A rank-one comparison for the transverse-field Ising model on a square pyramid

Each site has a spin ½ with Pauli matrices X, Y, Z, and a string is a product of these. Enclose the lowest eigenvalue E₀ of
  (a) H = −Z₁Z₂ − Z₁Z₄ + Z₁Z₅ − Z₂Z₃ + Z₂Z₅ − Z₃Z₄ + Z₃Z₅ + Z₄Z₅ − 2X₁ − 2X₂ − 2X₃ − 2X₄ − 2X₅
  (b) H = 2Z₁Z₂ + 2Z₁Z₄ + 2Z₁Z₅ + 2Z₂Z₃ + 2Z₂Z₅ + 2Z₃Z₄ + 2Z₃Z₅ + 2Z₄Z₅ − 3X₁ − 3X₂ − 3X₃ − 3X₄ − 3X₅
  (c) H = Z₁Z₂ + Z₁Z₄ + Z₁Z₅ + Z₂Z₃ + Z₂Z₅ + Z₃Z₄ + Z₃Z₅ + Z₄Z₅ − 2X₁ − 2X₂ − 2X₃ − 2X₄ − 3X₅

Bounds, including intermediate ones, are rounded outwards (lower ones down, upper ones up). Percentages come from the rounded numbers as printed.

(a) Write H = T + V, with T the field. Flipping all spins changes neither. In the Z basis and in binary order from all up, with the first spin kept up, V = 0, −8, 2, −2, 2, −2, 0, 0, 2, −2, 4, 4, 0, 0, −2, 2. Adding the two minima gives E₀ ≥ −10 − 8 = −18.

By Perron–Frobenius the ground state is even under that flip, and an even excitation of T's ground state φ reverses at least two X's. In the even sector, T's lowest level is −10 and its next is Δ = 2(2 + 2) = 8 higher, so there T ≥ −2 − 8|φ⟩⟨φ|. With D = V + 9.95, this gives H + 11.95 ≥ D − Δ|φ⟩⟨φ|. As D is positive, the right side is nonnegative just when ⟨φ|D⁻¹|φ⟩ ≤ 1/Δ, and φ weights all configurations equally. Counting equal values of V together, 16⟨φ|D⁻¹|φ⟩ is
  1/1.95 + 4/7.95 + 5/9.95 + 4/11.95 + 2/13.95 ≤ 1.9966 ≤ 16/8,
which proves E₀ ≥ −11.95.

For an upper bound, take these blocks side by side (unnormalized, with Z = 1 on ↑):
  2|↑↑↑⟩ + 6|↑↑↓⟩ + |↑↓↑⟩ + 2|↑↓↓⟩ + |↓↑↑⟩ + 2|↓↑↓⟩ + |↓↓↑⟩ + |↓↓↓⟩ on sites 1, 2 and 5, with ⟨X₁⟩ = ⟨X₂⟩ = ⟨X₅⟩ = 17/26, ⟨Z₁⟩ = ⟨Z₂⟩ = 19/26, ⟨Z₅⟩ = −19/26, ⟨Z₁Z₂⟩ = 8/13, ⟨Z₁Z₅⟩ = ⟨Z₂Z₅⟩ = −8/13
  5|↑↑⟩ + 2|↑↓⟩ + 2|↓↑⟩ + |↓↓⟩ on sites 3 and 4, with ⟨X₃⟩ = ⟨Z₃⟩ = ⟨X₄⟩ = ⟨Z₄⟩ = 12/17, ⟨Z₃Z₄⟩ = 9/17
A term's mean is the product of its parts' means in the blocks. This gives ⟨H⟩ = −8/13 − (19/26)·(12/17) − 8/13 − (19/26)·(12/17) − 8/13 − 9/17 + (12/17)·(−19/26) + (12/17)·(−19/26) − 2·(17/26) − 2·(17/26) − 2·(12/17) − 2·(12/17) − 2·(17/26) = −2472/221 ≤ −11.1855.

Hence −11.95 ≤ E₀ ≤ −11.1855, a gap of 64% of the trial energy's depth below the lowest level of the field alone (at −10). Numerically (uncertified) E₀ ≈ −11.6601, so the upper bound has 62% of the slack.

(b) Now V = 16, 0, 4, −4, 4, −4, 0, 0, 4, −4, −8, −8, 0, 0, −4, 4. Adding the two minima gives E₀ ≥ −15 − 8 = −23.

In the even sector, T's lowest level is −15 and its next is Δ = 2(3 + 3) = 12 higher, so there T ≥ −3 − 12|φ⟩⟨φ|. With D = V + 14.1, this gives H + 17.1 ≥ D − Δ|φ⟩⟨φ|. Then 16⟨φ|D⁻¹|φ⟩ is
  2/6.1 + 4/10.1 + 5/14.1 + 4/18.1 + 1/30.1 ≤ 1.3328 ≤ 16/12,
which proves E₀ ≥ −17.1.

For an upper bound, start from the state with X₁ = X₂ = X₃ = X₄ = X₅ = 1. With c = cos θ and s = sin θ, U = exp(iθG/2) has U†PU = cP + i·sPG if P anticommutes with G. Apply U in turn for
  G = Z₁Y₄, c₁ = 24/25, s₁ = −7/25
  G = Y₃Z₄, c₂ = 24/25, s₂ = −7/25
  G = Z₁Y₂, c₃ = 12/13, s₃ = −5/13
  G = Z₂Y₃, c₄ = 24/25, s₄ = −7/25
Only products of the fixed strings have nonzero means in the starting state, so ⟨Z₁Z₂⟩ = s₃ = −5/13, ⟨Z₁Z₄⟩ = s₁ = −7/25, ⟨Z₁Z₅⟩ = ⟨Z₂Z₅⟩ = ⟨Z₃Z₅⟩ = ⟨Z₄Z₅⟩ = 0, ⟨Z₂Z₃⟩ = s₁s₂s₃c₄ + c₂s₄ = −12096/40625, ⟨Z₃Z₄⟩ = s₂c₄ + s₁c₂s₃s₄ = −12096/40625, ⟨X₁⟩ = c₁c₃ = 288/325, ⟨X₂⟩ = c₃c₄ = 288/325, ⟨X₃⟩ = c₂c₄ − s₁s₂s₃s₄ = 37097/40625, ⟨X₄⟩ = c₁c₂ = 576/625, ⟨X₅⟩ = 1. This gives ⟨H⟩ = 2·(−5/13) + 2·(−7/25) + 2·(−12096/40625) + 2·(−12096/40625) − 3·(288/325) − 3·(288/325) − 3·(37097/40625) − 3·(576/625) − 3 ≤ −16.3414.

Hence −17.1 ≤ E₀ ≤ −16.3414, a gap of 57% of the trial energy's depth below the lowest level of the field alone (at −15). Numerically E₀ ≈ −17.0276, so the upper bound has 90% of the slack.

(c) Now V = 8, 0, 2, −2, 2, −2, 0, 0, 2, −2, −4, −4, 0, 0, −2, 2. Adding the two minima gives E₀ ≥ −11 − 4 = −15.

In the even sector, T's lowest level is −11 and its next is Δ = 2(2 + 2) = 8 higher, so there T ≥ −3 − 8|φ⟩⟨φ|. With D = V + 8.82, this gives H + 11.82 ≥ D − Δ|φ⟩⟨φ|. Then 16⟨φ|D⁻¹|φ⟩ is
  2/4.82 + 4/6.82 + 5/8.82 + 4/10.82 + 1/16.82 ≤ 1.9975 ≤ 16/8,
which proves E₀ ≥ −11.82.

For an upper bound, start from the state with X₁ = X₂ = X₃ = X₄ = X₅ = 1. Apply U in turn for
  G = Y₃Z₄, c₁ = 24/25, s₁ = −7/25
  G = Y₂Z₃, c₂ = 24/25, s₂ = −7/25
  G = Y₁Z₄, c₃ = 24/25, s₃ = −7/25
  G = Z₁Y₂, c₄ = 24/25, s₄ = −7/25
Then ⟨Z₁Z₂⟩ = s₁s₂s₃c₄ + c₂s₄ = −113232/390625, ⟨Z₁Z₄⟩ = s₃ = −7/25, ⟨Z₁Z₅⟩ = ⟨Z₂Z₅⟩ = ⟨Z₃Z₅⟩ = ⟨Z₄Z₅⟩ = 0, ⟨Z₂Z₃⟩ = s₂c₄ + s₁c₂s₃s₄ = −113232/390625, ⟨Z₃Z₄⟩ = s₁ = −7/25, ⟨X₁⟩ = c₃c₄ = 576/625, ⟨X₂⟩ = c₂c₄ − s₁s₂s₃s₄ = 357599/390625, ⟨X₃⟩ = c₁c₂ = 576/625, ⟨X₄⟩ = c₁c₃ = 576/625, ⟨X₅⟩ = 1. This gives ⟨H⟩ = −113232/390625 − 7/25 − 113232/390625 − 7/25 − 2·(576/625) − 2·(357599/390625) − 2·(576/625) − 2·(576/625) − 3 ≤ −11.5002.

Hence −11.82 ≤ E₀ ≤ −11.5002, a gap of 64% of the trial energy's depth below the lowest level of the field alone (at −11). Numerically E₀ ≈ −11.7493, so the upper bound has 78% of the slack.